A moment hierarchy for spins 1/2 on a polyhedron of 9 triangles and 9 pentagons

All 20 sites have spin s = 1/2. H = Σ J Sᵢ·Sⱼ over 36 bonds:
J = 1 on the path 1–2–…–20, 1–6, 1–7, 2–17, 3–20, 4–6, 4–20, 5–9, 7–12, 7–15, 7–16, 8–12, 10–20, 11–13, 11–20, 14–19, 16–18, 18–20
It has 1,048,576 states and 6 site symmetries. Enclose its ground-state energy E₀.

Bounds are rounded outwards (lower ones down, upper ones up). Gaps and percentages come from the printed bounds.

Luttinger–Tisza. As a matrix, J + diag(μ) ⪰ 0 for μ = 2 on {1,3,4,5,6,8,10,11,12,13,15…19} and 3 on {2,7,9,14,20}. Then H + ½Σ μSᵢ² is a sum of squares, and E₀ ≥ −½Σ μ s(s+1) = −½(15×2×0.75 + 5×3×0.75) ≥ −16.8750. With s² instead, unentangled states have ⟨H⟩ ≥ −5.6250.

Or split H into solvable pieces and their symmetry images, and add up the minima. S(A) sums the spins on the sites A:
  S₂·S(1,3,17) ≥ −(1/2)×(3/2 + 1) = −1.25; likewise S₉·S(5,8,10) and S₁₄·S(13,15,19)
  0.5 S(1,6,7)² ≥ 0.5×(1/2)×(3/2) = 0.375; likewise S(3,4,20)², S(7,8,12)², S(7,15,16)², S(10,11,20)² and S(18,19,20)²
  0.5 S(4,5,6)² ≥ 0.5×(1/2)×(3/2) = 0.375; likewise S(11,12,13)² and S(16,17,18)²
Subtract the squares' s(s+1) terms, 13.5×0.75 = 10.125. So E₀ ≥ −3×1.25 + 6×0.375 + 3×0.375 − 10.125 = −10.5. Luttinger–Tisza's optimum would make S₂·S(1,3,17) ≈ −2.2, below its minimum.

Singlets on 1–6, 2–17, 3–20, 4–5, 7–15, 8–12, 9–10, 11–13, 14–19, 16–18 give E₀ ≤ −10×0.75 = −7.5.

Matrix-product states of spin 0 keeping 10, 30, 100 and 252 multiplets (3 s) certify E₀ ≤ −9.1298, −9.2580, −9.2735 and −9.2736. From below, minimize ⟨H⟩ over moments that obey ⟨O†O⟩ ≥ 0 for O in a growing span of operators, and two commutator conditions that any ground state meets. Quadratics are Sᵢ·Sⱼ, Sᵢ×Sⱼ and the symmetric traceless tensors SᵢᵃSⱼᵇ. Gaps are relative to the best trial energy, −9.2736:
  the identity and the 20 spins, which is Luttinger–Tisza with the best μ (36 moments, <0.1 s): E₀ ≥ −16.8750, gap 82%
  + quadratics on the 36 bonds (309 moments, 0.2 s): E₀ ≥ −10.4659, gap 13%
  + ⟨[H, Sᵢ·Sⱼ×Sₖ]⟩ = 0 on connected sites, where it needs no new moments (309 moments, 0.1 s): E₀ ≥ −10.3695, gap 12%
  + ⟨[O†, [H, O]]⟩ ≥ 0 on bonds (319 moments, 0.4 s): E₀ ≥ −10.1762, gap 9.7%
So −0.50881 ≤ E₀/20 ≤ −0.46368. Entanglement gains at least −5.625 + 9.2736 = 3.6486, and the enclosure's width, 0.9026, is 25% of that.

The quadratics gain 6.4091 in reaching −10.4659. That bound barely changes without Sᵢ·Sⱼ, falls to −10.6472 (3% of the gain lost) without Sᵢ×Sⱼ and barely changes without the tensors.

Uncertified mean ⟨Sᵢ·Sⱼ⟩ in the last relaxation (trial state in brackets), for 51 of the 190 pairs:
  distance 1: −0.407 (−0.386) on 6 pairs like 1–2, −0.329 (−0.360) on 6 pairs like 1–6, −0.201 (−0.189) on 6 pairs like 1–7, −0.424 (−0.321) on 3 pairs like 2–17, −0.254 (−0.329) on 6 pairs like 4–5, −0.216 (−0.012) on 3 pairs like 4–6, −0.185 (−0.115) on 6 pairs like 4–20
  distance 2: 0.242 (0.158) on 3 pairs like 1–3
  distance 3: −0.165 (−0.081) on 6 pairs like 1–9
  distance 4: 0.217 (0.051) on 6 pairs like 1–10
The pieces' gap of 13% arises as the trial state's unrounded correlations give S₂·S(1,3,17) ≈ −1.09 against −1.25, 0.5 S(1,6,7)² ≈ 0.46 against 0.375 and 0.5 S(4,5,6)² ≈ 0.45 against 0.375.

With ⟨H⟩ at most the trial energy, quadratics and commutators certify that in any ground state ⟨Sᵢ·Sⱼ⟩, averaged over the 3 pairs like 4–6, is in [−0.697, 0.25], which leaves its sign open. Likewise S(S+1) ≤ 19.8, so the total spin is at most 3.